Uncertainty principles compared for an inverse-square-plus-cubic potential in three dimensions

(a) A particle in three dimensions has H = −∇² + V with V = r³/2 + 10/r² (ħ²/2m = 1). E₀ is its lowest energy with angular momentum ℓ = 1. Find which inequalities for the kinetic energy T bound E₀, and how well.
(b) As in (a), with V = r³/2 + 14/r² and ℓ = 2.

Bounds are rounded outwards (lower ones down, upper ones up). Gaps and percentages come from the rounded numbers as printed.

(a) Writing ψ = rYf(r), with Y a spherical harmonic, makes f a radial function in 5 dimensions, with ∇²f = f″ + 4f′/r and weight r⁴.

The radial field r^q has divergence (q + 4)r^(q − 1), so Cauchy–Schwarz gives 4T⟨r^(2q)⟩ ≥ (q + 4)²⟨r^(q − 1)⟩². The power means ⟨r^k⟩^(1/k) grow with k.

Hardy, q = −1. T ≥ (9/4)⟨1/r²⟩, so H ≥ U = r³/2 + 49/(4r²), and
  r²(U − 425/64) = r⁵/2 − 425r²/64 + 49/4 = (r − 7/4)²(r³/2 + 7r²/4 + 32r/7 + 4) + 5r³/224 ≥ 0
gives E₀ ≥ 425/64 > 6.64.

Coulomb, q = 0. With s = 1/⟨1/r⟩, T ≥ 4/s², while ⟨r³⟩ ≥ s³ and ⟨1/r²⟩ ≥ 1/s². So ⟨H⟩ ≥ F = s³/2 + 14/s², and
  s²(F − 723/100) = s⁵/2 − 723s²/100 + 14 = (s − 9/5)²(s³/2 + 9s²/5 + 243s/50 + 1717/500) + (s − 423/250)² + 343/31250 ≥ 0
gives E₀ ≥ 723/100 = 7.23.

Heisenberg, q = 1. With s = √⟨r²⟩, T ≥ 25/(4s²), while ⟨r³⟩ ≥ s³ and ⟨1/r²⟩ ≥ 1/s². So ⟨H⟩ ≥ F = s³/2 + 65/(4s²), and
  s²(F − 197/25) = s⁵/2 − 197s²/25 + 65/4 = s(s − 15/8)²(s²/2 + 15s/8 + 675/128) + (33943/6400)(s − 7/4)² + 4741s/204800 + 793/102400 ≥ 0
gives E₀ ≥ 197/25 = 7.88.

Upper bound. The mean energy of any trial state is at least E₀. The state f = r² e^(−a²r²/2) has ⟨rⁿ⁺²⟩/⟨rⁿ⟩ = (n + 9)/(2a²) and ⟨r⟩ = 128/(35√π·a), and kinetic energy 23a²/14. So ⟨H⟩ = 23a²/14 + 64/(7√π·a³) + 20a²/7, which has a minimum near a = 1.11, and a = 9/8 gives E₀ ≤ 1863/896 + 32768/(5103√π) + 405/112 < 9.32.

So 7.88 ≤ E₀ ≤ 9.32, a gap of 42% of the height above the bottom of the well (3.39). Numerically (uncertified) E₀ ≈ 9.302. On the same scale the lower bounds 6.64, 7.23 and 7.88 miss it by 79%, 61% and 42%, and the upper by 0.53%.

(b) Writing ψ = r²Yf(r), with Y a spherical harmonic, makes f a radial function in 7 dimensions, with ∇²f = f″ + 6f′/r and weight r⁶.

The radial field r^q has divergence (q + 6)r^(q − 1), so Cauchy–Schwarz gives 4T⟨r^(2q)⟩ ≥ (q + 6)²⟨r^(q − 1)⟩².

Hardy, q = −1. T ≥ (25/4)⟨1/r²⟩, so H ≥ U = r³/2 + 81/(4r²), and
  r²(U − 451/50) = r⁵/2 − 451r²/50 + 81/4 = r(r − 23/12)²(r²/2 + 23r/12 + 529/96) + (109343/21600)(r − 2)² + 1927r/345600 + 7/5400 ≥ 0
gives E₀ ≥ 451/50 = 9.02.

Coulomb, q = 0. With s = 1/⟨1/r⟩, T ≥ 9/s², while ⟨r³⟩ ≥ s³ and ⟨1/r²⟩ ≥ 1/s². So ⟨H⟩ ≥ F = s³/2 + 23/s², and
  s²(F − 146/15) = s⁵/2 − 146s²/15 + 23 = (s − 2)²(s³/2 + 2s² + 6s + 2) + (64/15)(s − 15/8)² ≥ 0
gives E₀ ≥ 146/15 > 9.733.

Heisenberg, q = 1. With s = √⟨r²⟩, T ≥ 49/(4s²), while ⟨r³⟩ ≥ s³ and ⟨1/r²⟩ ≥ 1/s². So ⟨H⟩ ≥ F = s³/2 + 105/(4s²), and
  s²(F − 21/2) = s⁵/2 − 21s²/2 + 105/4 = (s − 2)²(s³/2 + 2s² + 6s + 3/2) + 4(s − 9/4)² ≥ 0
gives E₀ ≥ 21/2 = 10.5.

Upper bound. The state f = r² e^(−a²r²/2) has ⟨rⁿ⁺²⟩/⟨rⁿ⟩ = (n + 11)/(2a²) and ⟨r⟩ = 256/(63√π·a), and kinetic energy 43a²/18. So ⟨H⟩ = 43a²/18 + 256/(21√π·a³) + 28a²/9, which has a minimum near a = 1.13, and a = 9/8 gives E₀ ≤ 387/128 + 131072/(15309√π) + 63/16 < 11.792.

So 10.500 ≤ E₀ ≤ 11.792, a gap of 28% of the height above the bottom of the well (4.54). Numerically (uncertified) E₀ ≈ 11.7740. On the same scale the lower bounds 9.020, 9.733 and 10.500 miss it by 61%, 45% and 28%, and the upper by 0.40%.